O(3) quantum rotors on the breathing pyrochlore lattice

Each site of the infinite breathing pyrochlore lattice (up and down tetrahedra share corners) has a unit vector n with 3 components, whose squared angular momentum L² has levels l(l + 1). A site has 3 up bonds and 3 down bonds.
H = ½ Σ L_i² − ¼ Σ_up n_i·n_j − (1/8) Σ_down n_i·n_j.
Bound the ground-state energy per site, e.

Bounds are rounded outwards (lower ones down, upper ones up). Gaps come from the printed bounds.

Write the coupling as −(9/16)n·γn, where the matrix γ has 2/9 on up bonds and 1/9 on down bonds. Then −1 ≤ γ ≤ 1, and dropping L² gives e ≥ −9/16. Next give each bond the share |γ_ij| of its ends' kinetic energy. Its ground state is rotation invariant, and there it is |γ_ij| times the pendulum L² − (9/8) cos θ, with cos θ = n_i·n_j, which is tridiagonal on the zonal harmonics C_l, since cos θ C_l = ((l + 1)C_(l+1) + l C_(l−1))/(2l + 1). Its off-diagonal entries are negative, so putting any positive numbers in place of the C_l bounds it by the least ratio of a row's value to its C_l. Successive ratios C_l/C_(l−1) = 0.175, 0.073, 0.0418, 1, 1, … give at least −0.1979. The shares add up to ½ per site, so e ≥ −0.099.

Completing a square gives L_i² ≥ div F_i − F_i² for any tangent field F_i. For a matrix B = b(γ), let F_i be the part of (Bn)_i tangent to the sphere, and s = n_i·(Bn)_i. Then L_i² ≥ 2(B_ii − s) + s² − (Bn)_i², and s² − 2s ≥ −1. What is left of H is a quadratic form in unit vectors, which its extreme eigenvalue bounds, so
e ≥ tr b − 1/2 − ½ max(b² + (9/8)γ),
with the trace taken per site and the maximum over −1 ≤ γ ≤ 1. Closed walks, with steps u = 2/9 and v = 1/9, give tr γ² = 3u² + 3v² = 5/27, tr γ³ = 6u³ + 6v³ = 2/27, tr γ⁴ = 21u⁴ + 36u²v² + 21v⁴ = 167/2187, tr γ⁵ = 60u⁵ + 90u³v² + 90u²v³ + 60v⁵ = 340/6561 and tr γ⁶ = 183u⁶ + 459u⁴v² + 228u³v³ + 459u²v⁴ + 183v⁶ ≈ 0.0431, while tr γ = 0.
b = 1.189 − 0.473γ has tr b = 1.189 and b² + (9/8)γ = 1.413721 + 0.000206γ + 0.223729γ² ≤ 1.6377, so e ≥ −0.130.
b = 1.161 − 0.513γ − 0.169γ² has tr b ≈ 1.12970 and b² + (9/8)γ = 1.347921 − 0.066186γ − 0.129249γ² + 0.173394γ³ + 0.028561γ⁴ ≤ 1.3547, so e ≥ −0.048.
b = 1.152 − 0.494γ − 0.144γ² − 0.064γ³ has tr b ≈ 1.12059 and b² + (9/8)γ = 1.327104 − 0.013176γ − 0.08774γ² − 0.005184γ³ + 0.083968γ⁴ + 0.018432γ⁵ + 0.004096γ⁶ ≤ 1.3277, so e ≥ −0.044.
The spherical model's b = √(1.243 − (9/8)γ) has tr b ≥ 1.0853 by Gauss quadrature, so e ≥ −0.037.

From above, independent rotors with |ψ|² = exp(κ cos θ) have ⟨cos θ⟩ = m(κ) = coth κ − 1/κ and energy ¼κm − (9/16)m². No κ that was tried goes below 0. Let h = (9/8)γn. The Jastrow state |ψ|² = exp(½β Σ n·h) has, by parts, the energy (¼β − ½)⟨n·h⟩. Take β = 0.94. Given the neighbours, n·h has the mean |h|m(β|h|). As m(x)/x falls, |h| ≤ 9/8, and ⟨h²⟩ ≥ 15/64 by Griffiths' inequality, ⟨n·h⟩ ≥ (5/24)m(1.0575) ≥ 0.06848, and e ≤ −0.018. If |ψ|² is the distribution of the directions of correlated Gaussian vectors, the bound is only −0.015.

The table collects the lower bounds, by the degree of b. Gaps to −0.018 are relative to the best trial state's |e|, 0.018.
method | e ≥ | gap | seconds
single bonds | −0.099 | 450% | –
degree 1 | −0.130 | 622% | 0.005
degree 2 | −0.048 | 167% | 0.01
degree 3 | −0.044 | 144% | 0.02
degree 5 | −0.037 | 106% | 0.02
degree 8 | −0.037 | 106% | 0.08
square root | −0.037 | 106% | 0.2
So −0.037 ≤ e ≤ −0.018. Second-order perturbation theory gives −(3/2 × 1/16 + 3/2 × 1/64)/6 ≈ −0.020, which isn't excluded. Spin waves give −9/16 + 1.023 ≈ 0.46, above a trial state.

With the coupling scaled, and the better lower bound's gap relative to the size of the upper bound:
factor | e ≥ (bonds) | e ≥ (square root) | e ≤ | state | gap
1/8 | −0.001654 | −0.000472 | −0.000304 | Jastrow | 55%
1/4 | −0.00657 | −0.00194 | −0.00121 | Jastrow | 60%
1/2 | −0.0260 | −0.0082 | −0.0047 | Jastrow | 74%
2 | −0.342 | −0.178 | −0.071 | Gaussian | 151%
4 | −1.018 | −0.704 | −0.527 | product | 34%
16 | −6.261 | −5.407 | −5.140 | product | 5.2%